From DG towards DQG, one inequality at a time: carbon trioxide (CO₃) with O2–O3 at 1.6 Å, (8e, 8o)

The model geometry is planar C2v, with these bond lengths in Å: C–O1 1.16; C–O2, C–O3 1.31; O2–O3 1.47. From there O2–O3 is set to 1.6 Å, with the other exactly given coordinates fixed. H is the Coulomb Hamiltonian of 8 electrons in the 8 natural orbitals of a ¹A₁ CASSCF/cc-pVDZ solution, with 11 inner orbitals (6 a₁, 1 a₂, 1 b₁, 3 b₂) kept full. This finite model is defined by its integrals in double precision, and its lower bounds say nothing about the continuum.

Orbitals (C2v labels; main atomic weights):
1 (a₁): σ(C–O2, C–O3); O2/O3 2p 65%, C 2p 16%
2 (b₂): σ(C–O2, C–O3); O2/O3 2p 68%, C 2p 23%
3 (b₁): π(C–O1); O1 2p 71%, C 2p 26%
4 (a₁): σ(O2–O3); O2/O3 2p 96%
5 (b₂): σ*(O2–O3); O2/O3 2p 96%
6 (b₁): π*(C–O1); C 2p 58%, O1 2p 27%
7 (a₁): σ*(C–O2, C–O3); C 2s 41%, O2/O3 2p 24%, non-valence 10%
8 (b₂): σ*(C–O2, C–O3); C 2p 51%, O2/O3 2p 21%, non-valence 12%

The determinant Φ with occupations |22220000⟩ lies at −262.3295 hartree. E is H's lowest singlet eigenvalue, in millihartree (mEh) from there, and −E will be called the correlation energy. Starting from the DG lower bound, how much does each short violated inequality of type Q buy?

Energy bounds are rounded outwards (lower ones down, upper ones up). The gaps and percentages that follow come from the printed numbers.

⟨H⟩ is linear in the one- and two-electron density matrices (the moments), so its minimum under conditions that every state obeys is a lower bound, here certified in interval arithmetic. The minimizing moments are called the optimum. With annihilators a, occupations n = a†a and their total N, ⟨B†B⟩ ≥ 0 for any linear combination B of monomials aa (D), a†a† (Q) or a†a (G). The moments are spin-invariant, and obey the sum rules ⟨X(N − 8)⟩ = ⟨XS_z⟩ = 0 for X = 1 or a†a.

Full CI (480 ¹A₁ functions) gives a state Ψ with the leading weights |22220000⟩ 0.894, |22202000⟩ 0.057, |22020200⟩ 0.019, |21211010⟩ 0.0083, |11220011⟩ 0.0060, |20220002⟩ 0.0029 and occupations 1.984, 1.973, 1.957, 1.868, 0.132, 0.043, 0.025, 0.018. Ψ proves E ≤ −157.14 and is numerically exact, so a lower bound's gap to that is its own slack. DG gives E ≥ −171.61, a gap of 9.2% of the correlation energy, and DQG gives E ≥ −167.84 (6.8%, in 0.1 s). Each step below finds a few monomials that expose a violation in the last optimum, imposes the condition on all their combinations (a small block of its matrix), and minimizes again. Progress is given as a share of the way from DG to DQG. Moments are uncertified, and those of the DG optimum include the occupations 1.979, 1.966, 1.949, 1.862, 0.146, 0.046, 0.029, 0.023.

Step 1. The optimum violates Q on orbitals 3 [π(C–O1)], 4 [σ(O2–O3)] and 5 [σ*(O2–O3)]. Take B₁ = a†₅↑a†₅↓, B₂ = a†₄↑a†₄↓ and B₃ = a†₃↑a†₃↓.
rounded mean of | Ψ | DG
B₁†B₁ = (1−n₅↑)(1−n₅↓) = 1 − n₅↑ − n₅↓ + n₅↑n₅↓ | 0.928 | 0.923
B₂†B₂ = (1−n₄↑)(1−n₄↓) = 1 − n₄↑ − n₄↓ + n₄↑n₄↓ | 0.060 | 0.061
B₃†B₃ = (1−n₃↑)(1−n₃↓) = 1 − n₃↑ − n₃↓ + n₃↑n₃↓ | 0.021 | 0.020
B₁†B₂ = a₅↓a₅↑a†₄↑a†₄↓ = a†₄↑a†₄↓a₅↓a₅↑ | −0.235 | −0.242
B₁†B₃ = a₅↓a₅↑a†₃↑a†₃↓ = a†₃↑a†₃↓a₅↓a₅↑ | 0.000 | 0.013
B₂†B₃ = a₄↓a₄↑a†₃↑a†₃↓ = a†₃↑a†₃↓a₄↓a₄↑ | 0.000 | −0.033
For B = B₁ + 3B₂ + 2B₃, the last column gives ⟨B†B⟩ = 0.923 + 9×0.061 + 4×0.020 − 6×0.242 + 4×0.013 − 12×0.033 = −0.244, against 0.142 in Ψ. Then E ≥ −171.56, up by 0.05, and 1.3% of the way.

Step 2. The optimum violates Q on orbitals 2 [σ(C–O2, C–O3)], 4 [σ(O2–O3)] and 5 [σ*(O2–O3)]. Take B₁ = a†₅↑a†₅↓, B₂ = a†₄↑a†₄↓ and B₃ = a†₂↑a†₂↓.
rounded mean of | Ψ | after step 1
B₁†B₁ = (1−n₅↑)(1−n₅↓) = 1 − n₅↑ − n₅↓ + n₅↑n₅↓ | 0.928 | 0.923
B₂†B₂ = (1−n₄↑)(1−n₄↓) = 1 − n₄↑ − n₄↓ + n₄↑n₄↓ | 0.060 | 0.063
B₃†B₃ = (1−n₂↑)(1−n₂↓) = 1 − n₂↑ − n₂↓ + n₂↑n₂↓ | 0.006 | 0.005
B₁†B₂ = a₅↓a₅↑a†₄↑a†₄↓ = a†₄↑a†₄↓a₅↓a₅↑ | −0.235 | −0.242
B₁†B₃ = a₅↓a₅↑a†₂↑a†₂↓ = a†₂↑a†₂↓a₅↓a₅↑ | −0.015 | −0.058
B₂†B₃ = a₄↓a₄↑a†₂↑a†₂↓ = a†₂↑a†₂↓a₄↓a₄↑ | 0.004 | −0.001
For B = B₁ + 3B₂ + 3B₃, the last column gives ⟨B†B⟩ = 0.923 + 9×0.063 + 9×0.005 − 6×0.242 − 6×0.058 − 18×0.001 = −0.283, against 0.094 in Ψ. Then E ≥ −171.08, up by 0.48, and 14% of the way.

Step 3. The optimum violates Q on orbitals 1 [σ(C–O2, C–O3)], 4 [σ(O2–O3)] and 5 [σ*(O2–O3)]. Take B₁ = a†₅↑a†₅↓, B₂ = a†₄↑a†₄↓ and B₃ = a†₁↑a†₁↓.
rounded mean of | Ψ | after step 2
B₁†B₁ = (1−n₅↑)(1−n₅↓) = 1 − n₅↑ − n₅↓ + n₅↑n₅↓ | 0.928 | 0.924
B₂†B₂ = (1−n₄↑)(1−n₄↓) = 1 − n₄↑ − n₄↓ + n₄↑n₄↓ | 0.060 | 0.063
B₃†B₃ = (1−n₁↑)(1−n₁↓) = 1 − n₁↑ − n₁↓ + n₁↑n₁↓ | 0.003 | 0.005
B₁†B₂ = a₅↓a₅↑a†₄↑a†₄↓ = a†₄↑a†₄↓a₅↓a₅↑ | −0.235 | −0.240
B₁†B₃ = a₅↓a₅↑a†₁↑a†₁↓ = a†₁↑a†₁↓a₅↓a₅↑ | −0.007 | −0.043
B₂†B₃ = a₄↓a₄↑a†₁↑a†₁↓ = a†₁↑a†₁↓a₄↓a₄↑ | 0.002 | −0.007
For B = B₁ + 3B₂ + 3B₃, the last column gives ⟨B†B⟩ = 0.924 + 9×0.063 + 9×0.005 − 6×0.240 − 6×0.043 − 18×0.007 = −0.288, against 0.079 in Ψ. Then E ≥ −170.69, up by 0.39, and 24% of the way.

Step 4. The optimum violates Q on orbitals 2 [σ(C–O2, C–O3)], 3 [π(C–O1)] and 6 [π*(C–O1)]. Take B₁ = a†₆↑a†₆↓, B₂ = a†₃↑a†₃↓ and B₃ = a†₂↑a†₂↓.
rounded mean of | Ψ | after step 3
B₁†B₁ = (1−n₆↑)(1−n₆↓) = 1 − n₆↑ − n₆↓ + n₆↑n₆↓ | 0.9783 | 0.9766
B₂†B₂ = (1−n₃↑)(1−n₃↓) = 1 − n₃↑ − n₃↓ + n₃↑n₃↓ | 0.0212 | 0.0216
B₃†B₃ = (1−n₂↑)(1−n₂↓) = 1 − n₂↑ − n₂↓ + n₂↑n₂↓ | 0.0057 | 0.0077
B₁†B₂ = a₆↓a₆↑a†₃↑a†₃↓ = a†₃↑a†₃↓a₆↓a₆↑ | −0.1438 | −0.1455
B₁†B₃ = a₆↓a₆↑a†₂↑a†₂↓ = a†₂↑a†₂↓a₆↓a₆↑ | −0.0014 | −0.0093
B₂†B₃ = a₃↓a₃↑a†₂↑a†₂↓ = a†₂↑a†₂↓a₃↓a₃↑ | 0.0004 | −0.0053
For B = B₁ + 5B₂ + 3B₃, the last column gives ⟨B†B⟩ = 0.9766 + 25×0.0216 + 9×0.0077 − 10×0.1455 − 6×0.0093 − 30×0.0053 = −0.0839, against 0.1252 in Ψ. Then E ≥ −170.69, with no visible gain.

Step 5. The optimum violates Q on orbitals 2 [σ(C–O2, C–O3)], 3 [π(C–O1)] and 6 [π*(C–O1)]. Take B₁ = a†₂↑a†₂↓ and B₂ = a†₃↑a†₆↓.
rounded mean of | Ψ | after step 4
B₁†B₁ = (1−n₂↑)(1−n₂↓) = 1 − n₂↑ − n₂↓ + n₂↑n₂↓ | 0.0057 | 0.0077
B₂†B₂ = (1−n₃↑)(1−n₆↓) = 1 − n₃↑ − n₆↓ + n₃↑n₆↓ | 0.0002 | 0.0011
B₁†B₂ = a₂↓a₂↑a†₃↑a†₆↓ = a†₃↑a†₆↓a₂↓a₂↑ | 0.0000 | −0.0060
In the last column the cross term's size exceeds the Cauchy–Schwarz limit √(0.0077×0.0011) = 0.0029. For B = B₁ + B₂, ⟨B†B⟩ = 0.0077 + 0.0011 − 2×0.0060 = −0.0032, against 0.0059 in Ψ. Then E ≥ −170.68, up by 0.01, and 25% of the way.

Step 6. The optimum violates Q on orbitals 1, 2 [σ(C–O2, C–O3)], 4 [σ(O2–O3)] and 5 [σ*(O2–O3)]. Take B₁ = a†₁↑a†₂↓ and B₂ = a†₄↑a†₅↓.
rounded mean of | Ψ | after step 5
B₁†B₁ = (1−n₁↑)(1−n₂↓) = 1 − n₁↑ − n₂↓ + n₁↑n₂↓ | 0.0034 | 0.0056
B₂†B₂ = (1−n₄↑)(1−n₅↓) = 1 − n₄↑ − n₅↓ + n₄↑n₅↓ | 0.0055 | 0.0042
B₁†B₂ = a₂↓a₁↑a†₄↑a†₅↓ = a†₄↑a†₅↓a₂↓a₁↑ | 0.0001 | 0.0070
In the last column the cross term's size exceeds the Cauchy–Schwarz limit √(0.0056×0.0042) = 0.0048. For B = B₁ − B₂, ⟨B†B⟩ = 0.0056 + 0.0042 − 2×0.0070 = −0.0042, against 0.0087 in Ψ. Then E ≥ −170.65, up by 0.03, and 25% of the way.

Step 7. The optimum violates Q on orbitals 1 [σ(C–O2, C–O3)], 3 [π(C–O1)] and 6 [π*(C–O1)]. Take B₁ = a†₆↑a†₆↓, B₂ = a†₃↑a†₃↓ and B₃ = a†₁↑a†₁↓.
rounded mean of | Ψ | after step 6
B₁†B₁ = (1−n₆↑)(1−n₆↓) = 1 − n₆↑ − n₆↓ + n₆↑n₆↓ | 0.9783 | 0.9766
B₂†B₂ = (1−n₃↑)(1−n₃↓) = 1 − n₃↑ − n₃↓ + n₃↑n₃↓ | 0.0212 | 0.0218
B₃†B₃ = (1−n₁↑)(1−n₁↓) = 1 − n₁↑ − n₁↓ + n₁↑n₁↓ | 0.0030 | 0.0059
B₁†B₂ = a₆↓a₆↑a†₃↑a†₃↓ = a†₃↑a†₃↓a₆↓a₆↑ | −0.1438 | −0.1455
B₁†B₃ = a₆↓a₆↑a†₁↑a†₁↓ = a†₁↑a†₁↓a₆↓a₆↑ | −0.0055 | −0.0362
B₂†B₃ = a₃↓a₃↑a†₁↑a†₁↓ = a†₁↑a†₁↓a₃↓a₃↑ | 0.0010 | 0.0005
For B = B₁ + 5B₂ + 3B₃, the last column gives ⟨B†B⟩ = 0.9766 + 25×0.0218 + 9×0.0059 − 10×0.1455 − 6×0.0362 + 30×0.0005 = −0.0825, against 0.0943 in Ψ. Then E ≥ −170.62, up by 0.03, and 26% of the way.

Step 8. The optimum violates Q on orbitals 1 [σ(C–O2, C–O3)], 3 [π(C–O1)], 4 [σ(O2–O3)] and 6 [π*(C–O1)]. Take B₁ = a†₁↑a†₄↓ and B₂ = a†₃↑a†₆↓.
rounded mean of | Ψ | after step 7
B₁†B₁ = (1−n₁↑)(1−n₄↓) = 1 − n₁↑ − n₄↓ + n₁↑n₄↓ | 0.0017 | 0.0038
B₂†B₂ = (1−n₃↑)(1−n₆↓) = 1 − n₃↑ − n₆↓ + n₃↑n₆↓ | 0.0002 | 0.0009
B₁†B₂ = a₄↓a₁↑a†₃↑a†₆↓ = a†₃↑a†₆↓a₄↓a₁↑ | 0.0000 | 0.0036
In the last column the cross term's size exceeds the Cauchy–Schwarz limit √(0.0038×0.0009) = 0.0018. For B = B₁ − B₂, ⟨B†B⟩ = 0.0038 + 0.0009 − 2×0.0036 = −0.0025, against 0.0019 in Ψ. Then E ≥ −170.61, up by 0.01, and 27% of the way.

Step 9. The optimum violates Q on orbitals 1, 2 [σ(C–O2, C–O3)], 4 [σ(O2–O3)] and 5 [σ*(O2–O3)]. Take B₁ = a†₁↑a†₂↑ and B₂ = a†₄↑a†₅↑.
rounded mean of | Ψ | after step 8
B₁†B₁ = (1−n₁↑)(1−n₂↑) = 1 − n₁↑ − n₂↑ + n₁↑n₂↑ | 0.0003 | 0.0031
B₂†B₂ = (1−n₄↑)(1−n₅↑) = 1 − n₄↑ − n₅↑ + n₄↑n₅↑ | 0.0005 | −0.0002
B₁†B₂ = a₂↑a₁↑a†₄↑a†₅↑ = a†₄↑a†₅↑a₂↑a₁↑ | 0.0000 | 0.0022
The last column's −0.0002 for B₂ is already impossible, and the cross term makes it worse. For B = B₁ − 2B₂, ⟨B†B⟩ = 0.0031 − 4×0.0002 − 4×0.0022 = −0.0065, against 0.0023 in Ψ. Then E ≥ −170.55, up by 0.06, and 28% of the way.

Step 10. The optimum violates Q on orbitals 2 [σ(C–O2, C–O3)], 3 [π(C–O1)], 6 [π*(C–O1)] and 8 [σ*(C–O2, C–O3)]. Take B₁ = a†₆↑a†₆↓, B₂ = a†₃↑a†₃↓ and B₃ = a†₂↑a†₈↓.
rounded mean of | Ψ | after step 9
B₁†B₁ = (1−n₆↑)(1−n₆↓) = 1 − n₆↑ − n₆↓ + n₆↑n₆↓ | 0.9783 | 0.9766
B₂†B₂ = (1−n₃↑)(1−n₃↓) = 1 − n₃↑ − n₃↓ + n₃↑n₃↓ | 0.0212 | 0.0218
B₃†B₃ = (1−n₂↑)(1−n₈↓) = 1 − n₂↑ − n₈↓ + n₂↑n₈↓ | 0.0092 | 0.0098
B₁†B₂ = a₆↓a₆↑a†₃↑a†₃↓ = a†₃↑a†₃↓a₆↓a₆↑ | −0.1438 | −0.1453
B₁†B₃ = a₆↓a₆↑a†₂↑a†₈↓ = a†₂↑a†₈↓a₆↓a₆↑ | 0.0000 | 0.0007
B₂†B₃ = a₃↓a₃↑a†₂↑a†₈↓ = a†₂↑a†₈↓a₃↓a₃↑ | 0.0000 | −0.0052
For B = B₁ + 6B₂ + 3B₃, the last column gives ⟨B†B⟩ = 0.9766 + 36×0.0218 + 9×0.0098 − 12×0.1453 + 6×0.0007 − 36×0.0052 = −0.0770, against 0.0987 in Ψ. Then E ≥ −170.52, up by 0.03, and 29% of the way.

Some later steps, taken in the same way:
step | type | the block's lowest eigenvalue | E ≥ | of the way | gap over −E
15 | Q | −0.00076 | −170.44 | 31% | 8.5%
20 | Q | −0.00036 | −170.15 | 39% | 8.3%
30 | Q | −0.000065 | −170.09 | 40% | 8.2%

At step 10, withdrawing the block of step 1, 2, 3, 4, 5, 6, 7, 8, 9 or 10 would cost 0.01, 0.51, 0.41, 0.03, under 0.01, under 0.01, 0.03, under 0.01, 0.07 or 0.03 mEh. After step 30 the search finds nothing more to add. After step 30, the whole matrix still has an eigenvalue of −0.017 in Q.